Torsional levels of 4-bromophenol

Let φ be the C–C–O–H dihedral angle of 4-bromophenol (SMILES Oc1ccc(Br)cc1). In cm⁻¹, on 2π-periodic functions,

H = −F d²/dφ² + V, F = 20.9, V = 586 − 608 cos 2φ + 22 cos 4φ.

V was fitted to MP2/def2-TZVP energies along a relaxed scan (rms error 0.9 cm⁻¹), and F to the inverse reduced moment of inertia; the rounded numbers define H. Let E₀ < E₁ < … be the levels whose states are even in φ and have period π. Bound the ground level E₀ and the spacings above it, and find what they prove about the shape of 4-bromophenol. All claims are about this model, not about experiment.

Bounds, including derived ones, the tabulated min U and any figure marked "at least", are rounded outwards (lower ones down, upper ones up). Percentages come from the printed numbers.

Between 0° and 90°, V peaks at 90° (1216.0). The well at 0° has V = 0.00 and V″ = 2080.0, so its harmonic quantum is √(2·20.9·2080.0) = 294.86 and its harmonic ground level 147.43.

For any S(φ), Barta's inequality with exp S gives E₀ ≥ min U, where U = V − 20.9(S″ + S′²). A cosine series S makes U a polynomial in cos 2φ, whose minimum is checked by Sturm's theorem.

S = 1.65 cos 2φ gives U ≈ 472.2 − 470.1 cos 2φ + 135.8 cos 4φ, with the minimum 133.0 at 15°.

S = 2.209 cos 2φ − 0.1254 cos 4φ gives a U with the minima 142.74 at 0° and 142.74 at 25°.

S = 2.459 cos 2φ − 0.2238 cos 4φ + 0.0178 cos 6φ gives a U with the minima 144.007 at 11° and 144.003 at 33°.

cosines in S | best min U found | distance to the upper bound 144.385700, relative to the zero-point energy 144 | time
1 | 133.0 | 7.9% | 70 ms
2 | 142.7 | 1.2% | 100 ms
3 | 144.00 | 0.27% | 100 ms
4 | 144.26 | 0.087% | 200 ms
6 | 144.366 | 0.014% | 300 ms
8 | 144.3802 | 0.0038% | 500 ms
12 | 144.38473 | 0.00067% | 1.4 s

Excited levels need another argument. Keep cos mφ for even m ≤ M. Within the omitted waves H ≥ 20.9m², and only the first 2 of them couple back, so a finite matrix bounds every level from below. That floor passes E₁ only from m ≈ √(689.7/20.9) = 5.7. The upper ends are Ritz values, and the results after this table use M = 14.

M | E₀ | E₁ | time
6 | [144.29, 144.56] | [680, 699] | 4 ms
8 | [144.3850, 144.3878] | [689.60, 690.00] | 4 ms
10 | [144.385697, 144.385708] | [689.7202, 689.7233] | 6 ms
12 | [144.385699, 144.385700] | [689.720904, 689.720912] | 5 ms
14 | [144.385699, 144.385700] | [689.720905, 689.720906] | 6 ms

In this table Barta's bound with 4 cosines is passed at M = 6. The lowest harmonic level, 147.43, is too high by at least 3.0.

With E₁ in [689.720905, 689.720906], the spacing E₁ − E₀ is 545.33 to 545.34. The same truncation works in the other sectors, where the bounds are subtracted before rounding. Among sin mφ with even m, the lowest level is 281.52 to 281.53 above E₀. Among cos mφ with odd m, the lowest level is 0.0010997 to 0.0010998 above E₀. Among sin mφ with odd m, the lowest level is 281.47 to 281.48 above E₀. E₀ is about 1071.6 below the lowest peak, at 90°.

Gaps and ratios use the printed bounds unless stated. Intermediate decimals and uncertified values are each rounded from full precision.